Band bottom of a hexagonal array of antidots with space group P3̄m1

A particle in the infinite continuum has H = −∇²/(4π²) + V. The cell is spanned by two unit vectors 120° apart and a perpendicular one of length 0.8. With centres in fractional coordinates, V = 0.4 in balls of radius 0.24 centred at (1/3, 2/3, 0.35) and (2/3, 1/3, 0.65); and V = 0 elsewhere. Bound its least energy E₀.

Bounds are rounded outwards (lower ones down, upper ones up), and each term in a sum's upper bound is rounded up. Percentage widths come from the printed numbers.

The balls fill f = 2×(4π/3)×0.24³/(0.8×√3/2) ≈ 0.1671597 of the cell. So ⟨V⟩ ≈ 0.0668639, its variance is σ² ≈ 0.022275, and 0 ≤ E₀ ≤ 0.06687. Wave vectors are listed in the reciprocal basis, so exp(2πi G·r) is periodic for integers G = (h, j, l), and |G|² = (4/3)[h² + hj + j² + 1.171875l²]. The ground state is periodic, and every wave but the constant has kinetic energy t = |G|² ≥ 4/3. Temple's bound is ⟨V⟩ − σ²/(4/3 − ⟨V⟩) ≥ 0.0492. Capping all those t at 4/3 lowers H to 4/3 + V minus 4/3 times the projector on the constant. So E is a lower bound if 4/3 + V − E is positive, with harmonic mean at least 4/3. At E = 0.05305 that mean is 1/(0.1671597/(4/3 + 0.34695) + 0.8328403/(4/3 − 0.05305)) ≈ 1.333341.

The Fourier coefficients are V(G) = V f F S, where F = 3(sin x − x cos x)/x³ at x = 2π|G| × radius, and S is the mean of exp(−2πi G·r) over the centres. Let w sum |V(G)|² over a set of equivalent G, so that by Parseval the w total σ². Off the constant, H ≥ t, so by the Schur complement any E below 4/3 with Σ w/(t − E) ≤ ⟨V⟩ − E is a lower bound. Try E = 0.05873, with F and w calculated from unrounded values:

G | count | t | x | F | S | w | w/(t − 0.05873) ≤
(1, 0, 0) | 6 | 4/3 | 1.74 | 0.728 | −0.5 | 0.003553 | 0.002788
(0, 0, 1) | 2 | 1.5625 | 1.88 | 0.687 | −0.588 | 0.001458 | 0.000970
(1, 0, 1) | 6 | 139/48 | 2.57 | 0.479 | −0.407 | 0.001017 | 0.000359
(0, 1, 1) | 6 | 139/48 | 2.57 | 0.479 | 0.995 | 0.006083 | 0.002145
(1, 1, 0) | 6 | 4 | 3.02 | 0.341 | 1 | 0.003118 | 0.000792
(2, 0, 0) | 6 | 16/3 | 3.48 | 0.209 | −0.5 | 0.000294 | 0.000056
(1, 1, 1) | 12 | 5.5625 | 3.56 | 0.190 | −0.588 | 0.000670 | 0.000122
(0, 0, 2) | 2 | 6.25 | 3.77 | 0.138 | −0.309 | 1.62×10⁻⁵ | 0.000003

The remaining 0.006066, or 27% of σ², has t ≥ 331/48 and adds at most 0.000888. The total, 0.008123, is under ⟨V⟩ − E ≥ 0.008133, so E₀ ≥ 0.05873, which beats 0.05305.

Now keep all waves below t = Λ, and write [g] for a function's matrix in them. Schur's bound subtracts ([V²] − [V]²)/(Λ − E) from [V]. Capping the kinetic energy at Λ replaces [V] by [1/(Λ + V − E)]⁻¹ − Λ + E, since a positive g is at least [1/g]⁻¹. Either way, E is a lower bound if t plus that matrix has no eigenvalue below E.

waves | Λ | Ritz (upper) | Schur | capped | width/(⟨V⟩ − E₀) | time
1 | 4/3 | 0.067 | 0.049 | 0.053 | 210% | 4 ms
21 | 4 | 0.0612 | 0.0589 | 0.0590 | 33% | 6 ms
47 | 6.90 | 0.06041 | 0.05961 | 0.05964 | 12% | 10 ms
149 | 14.1 | 0.06032 | 0.05999 | 0.06000 | 4.8% | 38 ms
393 | 26.9 | 0.06023 | 0.06011 | 0.06011 | 1.8% | 0.3 s
977 | 148/3 | 0.060203 | 0.060159 | 0.060159 | 0.66% | 2.2 s

So 0.060159 ≤ E₀ ≤ 0.060203. The table's percentages take ⟨V⟩ − E₀ as 0.0066609. From 149 waves on, the width falls about as Λ^−1.6. The Ritz state has kinetic energy 0.0061, and 14% of its weight in the balls, which fill 17%.

Second-order perturbation theory has Σw/t ≈ 0.002665 + 0.000933 + 0.000351 + 0.002101 + 0.000780 + 0.000055 + 0.000120 + 0.000003, plus at most 0.000880. Its energy, in [0.05897, 0.05986], is provably too low.

At other strengths:

V scaled by | ⟨V⟩ | capped, one wave | E₀ from 393 waves
−1 | −0.06686 | −0.08735 | [−0.07487, −0.07472]
0.25 | 0.01672 | 0.01572 | [0.016266, 0.016275]
1 | 0.06686 | 0.05305 | [0.06011, 0.06023]
4 | 0.26746 | 0.12707 | [0.1821, 0.1835]